Stability against breakup of charges (−2, +2, +1, −1) of masses (5, 1, 1, 1)

Four point charges move in continuous three-dimensional space, with H = Σ pᵢ²/2mᵢ + Σᵢ<ⱼ qᵢqⱼ/rᵢⱼ and ħ = 1. Particles 1 to 4 have charges −2, +2, +1, −1 and masses 5, 1, 1, 1. E is the bottom of the spectrum, at zero total momentum. Labels such as 12 name groups of particles. Is there a bound state, and by how much?

All bounds are rounded outwards (lower ones down, upper ones up). Percentages come from the printed numbers and, except the first trial function's, are rounded down.

By the HVZ theorem the continuum starts at the lowest breakup into two fragments. A trial energy proves binding only against lower bounds on those. A fragment with no attraction counts as 0, and a pair with attraction −g/r and ν = 1/mᵢ + 1/mⱼ has −g²/(2ν). Triples are bounded below by a verified local energy (Barta) or by their pairs. Upper bounds come from Gaussians or from their own breakups. Rounded outwards:
12: g = 4, ν = 1.2, energy [−6.666667, −6.666666]
13: g = 2, ν = 1.2, energy [−1.666667, −1.666666]
24: g = 2, ν = 2, energy −1
34: g = 1, ν = 2, energy −0.25
123: [−6.680240, −6.666666], not shown to be below its pair 12
124: [−6.678400, −6.666666], not shown to be below its pair 12
134: [−1.669500, −1.666666], not shown to be below its pair 13
234: [−1.001360, −1.000000], not shown to be below its pair 24

The breakups are:
fragments | their charges | energy
12 + 34 | 0, 0 | [−6.916667, −6.916666]
124 + 3 | −1, +1 | [−6.678400, −6.666666]
123 + 4 | +1, −1 | [−6.680240, −6.666666]
13 + 24 | −1, +1 | [−2.666667, −2.666666]
134 + 2 | −2, +2 | [−1.669500, −1.666666]
234 + 1 | +2, −2 | [−1.001360, −1.000000]
14 + 23 | −3, +3 | 0
The lowest is 12 + 34.

A first trial function is exp(−Σ aᵢⱼrᵢⱼ²), with a₁₂ = 3.1, a₁₃ = 0.0053, a₂₄ = 0.0019, a₃₄ = 0.069 and the rest zero. Its kinetic energy is (3/2)Σaν ≈ (3/2)(3.1 × 1.2 + 0.0053 × 1.2 + 0.0019 × 2 + 0.069 × 2) ≈ 5.80. Each ⟨1/r⟩ is √(8/(πΩ)), where Ω is the pair's resistance in a network of conductances aᵢⱼ: Ω₁₂ = 0.3224, Ω₁₃ = 139.9, Ω₁₄ = 146.6, Ω₂₃ = 140.1, Ω₂₄ = 146.8, Ω₃₄ = 14.20. The potential energy is −4 × 2.810 − 2 × 0.1349 + 2 × 0.1318 + 2 × 0.1348 − 2 × 0.1317 − 0.4235 ≈ −11.66. The total, about −5.86, is 15% short of −6.916667.

Sums of such Gaussians, with every aᵢⱼ locally optimized as a random search adds terms, under a growing cap on their widths, give in ball arithmetic the upper bounds U. Margins are relative, and rounded down.
Gaussians | U | margin below −6.916667 | seconds
1 | −5.8698 | −15.2% | 0.08
3 | −6.8376 | −1.15% | 0.3
8 | −6.9049 | −0.171% | 0.8
20 | −6.916060 | −0.00878% | 1.7
60 | −6.916605 | −8.97×10⁻⁴% | 3.6
200 | −6.916633 | −4.92×10⁻⁴% | 12

The best U stays 3.3×10⁻⁵ above the fragments' upper bound, with ⟨r₂₃⟩ = 150 in the last trial state. So no binding is found, though these bounds don't exclude it. A separate splitting of H into triples gives E ≥ −6.957, so the binding energy is at most 0.0404.